3 + 2 unequal charges on the sphere S² with the long-range repulsion −r

5 classical particles lie on the unit sphere in ℝ³: 3 of kind A with charge q = 1 and 2 of kind B with charge q = 6. A pair at chord distance r has the energy qq′ times −r. Enclose the lowest total energy E₀.

Bounds are rounded outwards (lower ones down, upper ones up). Unless stated otherwise, gaps come from the printed bounds, and shares of the gap are rounded so that they add up.

With t = x·y = 1 − r²/2, two unit charges have f(t) = −(2 − 2t)^(1/2). The zonal polynomials of S² are P₁ = t, P₂ = (3t² − 1)/2, P₃ = (5t³ − 3t)/2, P₄ = (35t⁴ − 30t² + 3)/8, … By the addition theorem, Σ_ij z_i z_j P_k(t_ij) ≥ 0 for any weights z.

First take z = q. Then any h = Σ c_k P_k ≤ f with c₁, c₂, … ≥ 0 gives E₀ ≥ [225c₀ − 75h(1)]/2, as Σq = 15 and Σq² = 75. That is the Delsarte–Yudin problem for M = 3 equal particles. If their low multipoles vanished, a particle's partners would have Σ t^j = M⟨t^j⟩ − 1, with the uniform average ⟨t^j⟩, that is −1, 0, … The best h of degree m touches f at the nodes t of their Gauss or Radau rule, with weights w, and proves 37.5 Σ w f. The table uses the unrounded t and w.
m | t (w) | f(t) | lower bound
1 | −1/2 (2) | −1.732 | −129.91

A single h touches f at the same t for all pairs, whatever their charges. Instead give pairs of the kinds a and b their own h_ab = c_ab + Σ G_k[a, b] P_k ≤ f. If the matrices G_k are positive semidefinite, each multipole term T_k = ½ Σ_ij q_i q_j G_k[a_i, a_j] P_k(t_ij) is nonnegative, and E is a constant plus Σ_pairs qq′(f − h_ab) + Σ T_k. A certificate of degree 2, checked in interval arithmetic, is
h_AA = −1.3954 + 0.819 P₁ + 0.114 P₂
h_AB = −1.4118 + 0.654 P₁ + 0.015 P₂
h_BB = −1.4802 + 0.523 P₁ + 0.002 P₂
The G_k pass an exact positivity test, with determinants 0.00062, 3.0×10⁻⁶. The constant is qq′c_ab for each pair, less ½q² Σ_k G_k[a, a] for each particle:
E₀ ≥ 3 × (−1.3954) + 36 × (−1.4118) + 36 × (−1.4802) − 1.5 × 0.933 − 36 × 0.525 = −128.5977.

Semidefinite programs give the best certificates. The middle columns are the dual optimum's nearest shell with at least 0.05 partners, as t (partners), and are uncertified.
degree | A around A | A around B | B around B | lower bound | seconds
1 | 0.282 (2) | −0.166 (3) | −0.894 (1) | −128.642 | 0.06
2 | 0.483 (2) | −0.205 (3) | −0.872 (1) | −128.591 | 0.09
3 | 0.584 (1.36) | −0.177 (3) | −0.888 (1) | −128.5240 | 0.1
6 | 0.584 (1.36) | −0.177 (3) | −0.888 (1) | −128.5240 | 0.1
12 | 0.584 (1.36) | −0.177 (3) | −0.888 (1) | −128.5240 | 0.4

The best of 800 numerical descents (point group C2v) has its nearest pairs in these ranges (up to four in a row).
pairs | t (partners) | energy of all such pairs
A around A | 0.59 (1.33), −0.3 (0.67) | −3.4277
A around B | −0.14 (2), −0.23 (1) | −54.9948
B around B | −0.89 (1) | −70.0651
So −128.5240 ≤ E₀ ≤ −128.4876. Relative to the correlation energy (the 28.49 saved over random positions), the gap is 5.0% with a single h of degree 1, and with matrices 0.54% at degree 1, 0.36% at 2, 0.13% at 3, 0.13% at 6 and 0.13% at 12.

From unrounded values, the last gap comes from T₃ (50%), T₂ (28%), f − h on AB pairs (19%), f − h on AA pairs (3%) and other terms, each no larger (under 1% in all). In the degree-12 certificate, the top eigenvectors of G₁, G₂, …, times the charges, weight a B 4.74, 0.81, −1.3 times as much as an A, against the charge ratio 6.